A correlation in the four-state Potts antiferromagnet on the honeycomb lattice

The infinite honeycomb lattice has sites A and B in each cell (x,y). The bonds are A–B, A–B(−1,0), A–B(0,−1) and their translates, where a bare letter means cell 0. Each site has one of the colours a, b, c, d, and δᵢⱼ is 1 for equal colours and 0 otherwise. The Boltzmann weight has a factor (1/10)^δᵢⱼ for each bond. Bound ⟨δᵢⱼ⟩ on sites A and B(0,−1), averaged over the lattice's symmetries, in any periodic Gibbs state.

Bounds are rounded outwards (lower ones down, upper ones up), and the gaps between them come from the printed numbers.

Averaging over lattice symmetries and permuting the colours keeps a state Gibbs. In a Gibbs state any finite set of free sites has Boltzmann probabilities given its boundary (the Dobrushin–Lanford–Ruelle equations), but the boundary's distribution is unknown. So any quantity's average lies between its least and greatest conditional mean, and terms that average to zero by symmetry may be added to it first. The tables give these conditional means, with one boundary state for each distinct row of means, and in each ⟨X⟩ is the wanted average.

Let site 0 = A be free, with the boundary 1 = B, 2 = B(−1,0), 3 = B(0,−1). Take X = (δ₀₁ + δ₀₂ + δ₀₃)/3.
boundary | odds a:b:c:d | X
aaa | 1:1000:1000:1000 | 1/3001
aab | 1:10:100:100 | 4/211
abc | 1:1:1:10 | 1/13
X is least at aaa, so ⟨X⟩ ≥ 1/3001. X is greatest at abc, so ⟨X⟩ ≤ 1/13.

Let sites 0 = B(−1,0) and 1 = A be free, with the boundary 2 = A(−1,0), 3 = A(−1,1), 4 = B, 5 = B(0,−1). Take X = δ₀₁ and Y = (δ₀₂ + δ₀₃ + δ₁₄ + δ₁₅)/4. By symmetry ⟨X⟩ = ⟨Y⟩.
boundary | X | Y | X − (2/5)(X − Y) | X + (2/5)(X − Y)
aaaa | 0.047 | 0.005 | 0.030 | 0.064
aaab | 0.044 | 0.029 | 0.038 | 0.050
aabb | 0.028 | 0.003 | 0.018 | 0.038
aabc | 11/503 | 0.020 | 0.021 | 0.023
abab | 101/1511 | 211/3022 | 0.068 | 496/7555
abac | 1/31 | 1/22 | 0.038 | 0.027
abcd | 1/112 | 13/448 | 19/1120 | 0.001
X − (2/5)(X − Y) is least at abcd, so ⟨X⟩ ≥ 19/1120. X + (2/5)(X − Y) is greatest at abab, so ⟨X⟩ ≤ 496/7555.

Let sites 0 = B(0,−1), 1 = A(1,−1) and 2 = A be free, with the boundary 3 = A(0,−1), 4 = B(1,−1), 5 = B(1,−2), 6 = B, 7 = B(−1,0). Take X = (δ₀₁ + δ₀₂)/2, Y = δ₀₃ and V = (δ₀₃ + δ₁₄ + δ₁₅ + δ₂₆ + δ₂₇)/5. By symmetry ⟨X⟩ = ⟨Y⟩ and ⟨X⟩ = ⟨V⟩.
boundary | X | Y | V | X + (3/4)(X − Y) − (1/5)(X − V) | X + (2/7)(X − Y) + (1/9)(X − V)
aaaaa | 0.0444 | 0.0632 | 0.0162 | 0.025 | 0.042
aaaab | 0.0434 | 0.0599 | 0.0348 | 0.029 | 0.040
aaabb | 0.037 | 0.040 | 0.011 | 0.030 | 0.039
aaabc | 0.0347 | 0.0324 | 0.0240 | 0.034 | 0.037
aabab | 0.034 | 0.054 | 0.048 | 0.022 | 0.027
aabac | 0.0467 | 0.0584 | 0.0562 | 0.040 | 0.042
aabbb | 0.030 | 0.036 | 0.028 | 0.025 | 0.029
aabbc | 0.030 | 0.030 | 0.041 | 0.032 | 0.029
aabcc | 0.0389 | 0.0386 | 0.0312 | 0.038 | 0.040
aabcd | 0.04083 | 1/31 | 0.04765 | 0.049 | 0.04252
abbbb | 0.02430 | 0.02425 | 0.00691 | 0.02086 | 0.026
abbbc | 0.023 | 0.020 | 0.020 | 0.025 | 0.024
abbcc | 0.0304 | 0.0254 | 0.0076 | 0.030 | 0.034
abbcd | 0.0306 | 0.0210 | 0.0225 | 0.036 | 0.034
abcbc | 0.017 | 0.016 | 0.031 | 0.021 | 0.016
abcbd | 0.0255 | 0.0167 | 0.0359 | 0.034 | 0.027
X + (3/4)(X − Y) − (1/5)(X − V) is least at abbbb, so ⟨X⟩ ≥ 0.0208. X + (2/7)(X − Y) + (1/9)(X − V) is greatest at aabcd, so ⟨X⟩ ≤ 0.0426.

Using every such identity gives a linear program for the boundary states' probabilities. Each row below adds one set of free sites, which replaces any that it contains. Gaps are relative to |⟨δᵢⱼ⟩ − 1/4|, the distance from random states, which is 0.220 at the last row's midpoint.
region added | unknowns | ⟨δᵢⱼ⟩ ≥ | ⟨δᵢⱼ⟩ ≤ | gap | time
each single site | 3 | 0.0003 | 0.077 | 35% | <0.01 s
B(−1,0), A | 9 | 0.017 | 0.066 | 22% | <0.01 s
B(0,−1), A(1,−1), A | 31 | 0.021 | 0.040 | 8.6% | 0.04 s
A, B, A(1,0), A(0,1) | 47 | 0.021 | 0.037 | 7.3% | 0.1 s
B(0,−1), A(1,−1), A, B, A(1,0) | 154 | 0.0254 | 0.0353 | 4.5% | 4 s

In row 3, the range is [0.017, 0.047] from one region and its own symmetries alone, the same with identities between single sites and [0.021, 0.041] with those between pairs. The largest shifts, in total variation, that each neighbour alone can cause in a site's distribution sum to as much as 3×9/13 ≈ 2.08, so Dobrushin's criterion does not apply. With the weight (1/10)^(δᵢⱼ) changed to w^(δᵢⱼ), row 3 gives [0.009, 0.022] at w = 1/20, [0.038, 0.061] at w = 1/6 and [0.062, 0.085] at w = 1/4.